Delsarte–Yudin bounds for 11 axes on ℝP³ with the flat-topped repulsion exp(−(r/0.7)³)

N = 11 undirected axes in ℝ⁴ act as classical particles. Two at an angle θ have the distance r = sin θ. (As unit quaternions they are orientations of a rigid body, and θ is half the rotation angle.) The energy E sums exp(−(r/0.7)³) over all 55 pairs, and E₀ is its minimum. Particles may coincide.

Bounds, including those on the energy's second difference in N, are rounded outwards (lower ones down, upper ones up). Gaps and the slack on the trial come from the printed bounds.

Write exp(−(r/0.7)³) as f(t), with t = cos²θ. The zonal polynomials of ℝP³ are P₁ = (4t − 1)/3, P₂ = (16t² − 12t + 1)/5, P₃ = (64t³ − 80t² + 24t − 1)/7, P₄ = (256t⁴ − 448t³ + 240t² − 40t + 1)/9, P₅ = (1024t⁵ − 2304t⁴ + 1792t³ − 560t² + 60t − 1)/11, … By the addition theorem, each structure factor S_k = 1 + (2/11) Σ_pairs P_k(t) is a sum of squares. For h = Σ c_k P_k,
E = 60.5 c₀ − 5.5 h(1) + Σ_pairs (f − h) + 5.5 Σ_(k≥1) c_k S_k,
so E₀ ≥ 60.5 c₀ − 5.5 h(1) if h ≤ f and c₁, c₂, … ≥ 0. Numerically f = 0.208 + 0.623 P₁ + 0.275 P₂ − 0.0248 P₃ − 0.0525 P₄ − 0.0190 P₅ − 0.00445 P₆ + … The negative P₃ term rules out h = f.

Linear programs find h, and interval arithmetic proves h ≤ f. The dual optimum (uncertified) gives a particle w partners at each contact point t, and its first negative S_k shows the least degree worth trying next.
degree | t (w) with w ≥ 0.01 | f(t) | lower bound | next S_k ≤ −0.002 (k ≤ 20) | seconds
1 | 0.175 (10) | 0.113 | 6.188 | S₂ = −0.22 | 0.05
2 | 0 (1.8), 0.214 (8.2) | 0.054, 0.131 | 6.4425 | – | 0.05

The best of 300 descents has, numerically, 3 kinds of site (6 + 4 + 1). Its pairs lie at t = 0 (×4), 0.090 (×12), 1/9 (×6), 0.160 (×3), 0.233 (×24), 0.300 (×6), where f = 0.05418, 0.07957, 0.08687, 0.1060, 0.1413, 0.1813 (at the unrounded t). Its S_k start 0.00039, 0.018, 2.0, 0.64, 0.78, 1.3. Its verified energy gives 6.4425 ≤ E₀ ≤ 6.4894. Random positions average 11.423, so the correlation energy (the amount that the upper bound saves) is 4.934. Relative to the correlation energy, the gap is 6.1% at degree 1 and 0.95% at 2.

A short certificate is exactly
h = 0.1937 + 0.549 P₁ + 0.217 P₂,
with h ≤ f proved on 11 subintervals. It has h(1) = 0.9597 against f(1) = 1, so E₀ ≥ 6.4405. Its slack on the trial is 0.0489. From unrounded values, the S_k supply 46.6% of that, including S₁ (2.4%) and S₂ (44.2%). The table shares out the rest, assigning the trial's pairs to the nearest local minimum of f − h.
t | P₁, P₂ | f | h | pairs | share of slack
0 | −0.333, 0.2 | 0.0542 | 0.0541 | 16 | 21.8%
0.214 | −0.048, −0.167 | 0.1311 | 0.1311 | 39 | 31.6%
1 | 1, 1 | 1.0000 | 0.9597 | 0 | 0%

The same h gives E₀ ≥ 0.09685N² − 0.47985N for every N.
N | lower | upper
9 | 3.526 | 3.869
10 | 4.8865 | 4.9631
11 | 6.4405 | 6.4894
12 | 8.1882 | 8.2004
13 | 10.129 | 10.262
With the best bounds for 11, this puts E₀(12) − 2E₀(11) + E₀(10) between 0.09 and 0.28.